Lower bounds from smaller clusters, for charges (−2, +3, +2, −3) of masses (10, 1, 1, 1)

Four point charges move in continuous three-dimensional space, with H = Σ pᵢ²/2mᵢ + Σᵢ<ⱼ qᵢqⱼ/rᵢⱼ and ħ = 1. Particles 1 to 4 have charges −2, +3, +2, −3 and masses 10, 1, 1, 1. E is the bottom of the spectrum, at zero total momentum. Labels such as 12 name groups of particles. Bound E by splitting H.

Bounds are rounded outwards (lower ones down, upper ones up). Gaps, and percentages of them, come from the printed numbers.

If H is split into pieces, E is at least the sum of their ground energies. An attraction −g/r with kinetic energy νk²/2, where the momentum k is conjugate to the separation, has the ground energy −g²/(2ν). An isolated pair has ν = 1/mᵢ + 1/mⱼ:
attracting pairs | g | ν | energy alone
12 | 6 | 1.1 | −16.36
13 | 4 | 1.1 | −80/11
24 | 9 | 2 | −20.25
34 | 6 | 2 | −9

Drop the repulsions (14, 23) and divide each particle's kinetic energy equally among its attractions. Rounded down, the pairs get ν₁₂ = ν₁₃ = 0.55; ν₂₄ = ν₃₄ = 1, so E ≥ −½[36/0.55 + 16/0.55 + 81/1 + 36/1] ≥ −105.773. Better, particle 1 gives 0.55 to 12 and 0.45 to 13; 2 gives 0.69 to 12 and 0.31 to 24; 3 gives 0.45 to 13 and 0.55 to 34; 4 gives 0.8 to 24 and 0.2 to 34. Then ν₁₂ = 0.745; ν₁₃ = 0.495; ν₂₄ = 1.11; ν₃₄ = 0.75, and E ≥ −½[36/0.745 + 16/0.495 + 81/1.11 + 36/0.75] ≥ −100.810.

At zero total momentum p₁ can be eliminated, and any combination Σcₙpₙ with cⱼ − cᵢ = 1 (and c₁ = 0) is conjugate to the separation of i and j. A semidefinite program picks
k₁₂ = p₂ + 0.197p₃ + 0.439p₄, ν₁₂ = 0.851
k₁₃ = 0.132p₂ + p₃ + 0.275p₄, ν₁₃ = 0.693
k₂₄ = −0.374p₂ + 0.142p₃ + 0.626p₄, ν₂₄ = 1.563
k₃₄ = 0.118p₂ − 0.529p₃ + 0.471p₄, ν₃₄ = 1.218
To three decimals, Σνk² is 1.099p₂² + 1.098p₃² + 1.099p₄² + 0.2p₂·p₃ + 0.201p₂·p₄ + 0.199p₃·p₄, and twice the kinetic energy is 1.1p₂² + 1.1p₃² + 1.1p₄² + 0.2p₂·p₃ + 0.2p₂·p₄ + 0.2p₃·p₄. Unrounded, the latter minus the former is positive semidefinite. So E ≥ −½[36/0.851 + 16/0.693 + 81/1.563 + 36/1.218] ≥ −73.386.

A triple can also keep part of a repulsion. Each takes a positive part of the kinetic form, which fixes its three ν (rounded here, with their shares of the isolated values; the rest of each is spent in triples that lack that pair). Its energy is at least inf (hφ)/φ for its Hamiltonian h and any φ > 0 (Barta). Here log φ is a polynomial of 255 terms in compactified distances, and Bernstein expansions verify the infimum. With optimized shares:
123: potential −1.86/r₁₂ − 2.6/r₁₃ + 2.22/r₂₃, with ν₁₂ = 0.3067 (28%), ν₁₃ = 0.5329 (48%), ν₂₃ = 0.2882 (14%). Its pair 13 alone would have −6.343, and the triple is above −6.3915.
124: potential −4.14/r₁₂ − 5.94/r₂₄ + 4.98/r₁₄, with ν₁₂ = 0.7724 (70%), ν₂₄ = 1.2610 (63%), ν₁₄ = 0.1820 (17%). Its pair 24 alone would have −13.99, and the triple is above −14.0897.
134: potential −1.4/r₁₃ − 1.56/r₃₄ + 1.02/r₁₄, with ν₁₃ = 0.4277 (39%), ν₃₄ = 0.5559 (28%), ν₁₄ = 0.0283 (2.6%). Its pair 13 alone would have −2.291, and the triple is above −3.3516.
234: potential −3.06/r₂₄ − 4.44/r₃₄ + 3.78/r₂₃, with ν₂₄ = 0.7018 (35%), ν₃₄ = 1.2022 (60%), ν₂₃ = 0.1682 (8.4%). Its pair 34 alone would have −8.199, and the triple is above −8.2569.
So E ≥ −6.3915 − 14.0897 − 3.3516 − 8.2569 ≥ −32.090.

From above, 200 correlated Gaussians give E ≤ −28.778, in ball arithmetic. Relative to that energy:
pieces | E ≥ | gap | seconds
pairs, equal shares | −105.773 | 268% | –
pairs, tuned shares | −100.810 | 250% | –
pairs, mixed momenta | −73.386 | 155% | 0.04
triples | −32.090 | 12% | 110
Thus −32.090 ≤ E ≤ −28.778, from the row for triples. Triples close 93% of the gap that pairs leave.

The rest is uncertified. The triples' own trial energies add up to −31.895, so up to about 5.9% of their gap comes from bounding them, and the rest from the splitting. With the repulsions dropped, the best triples would give about −70.9. In the Gaussian state the repulsion is 13.4 (14) and 11.5 (23), or 56% of the pairs' gap of 44.608. Each triple's mean in that state exceeds its bound. The last column is the loss, relative to |E|, of the best splitting without that triple and its copies.
triple | mean | excess, over all copies | loss without it
123 | −5.6016 | 0.7899 | 5.2%
124 | −13.2812 | 0.8085 | 46%
134 | −2.8028 | 0.5488 | 2.2%
234 | −7.0926 | 1.1643 | 24%

The relaxations' optimal ⟨1/r⟩, beside the Gaussian state's:
pairs | coupling | pairs' optimum | triples' optimum | Gaussians
12 | −6 | 7.05 | 4.1 | 4.05
13 | −4 | 5.77 | 3.3 | 2.79
14 | +6 | dropped | 2.0 | 2.24
23 | +6 | dropped | 1.6 | 1.92
24 | −9 | 5.76 | 3.5 | 3.60
34 | −6 | 4.93 | 2.7 | 2.43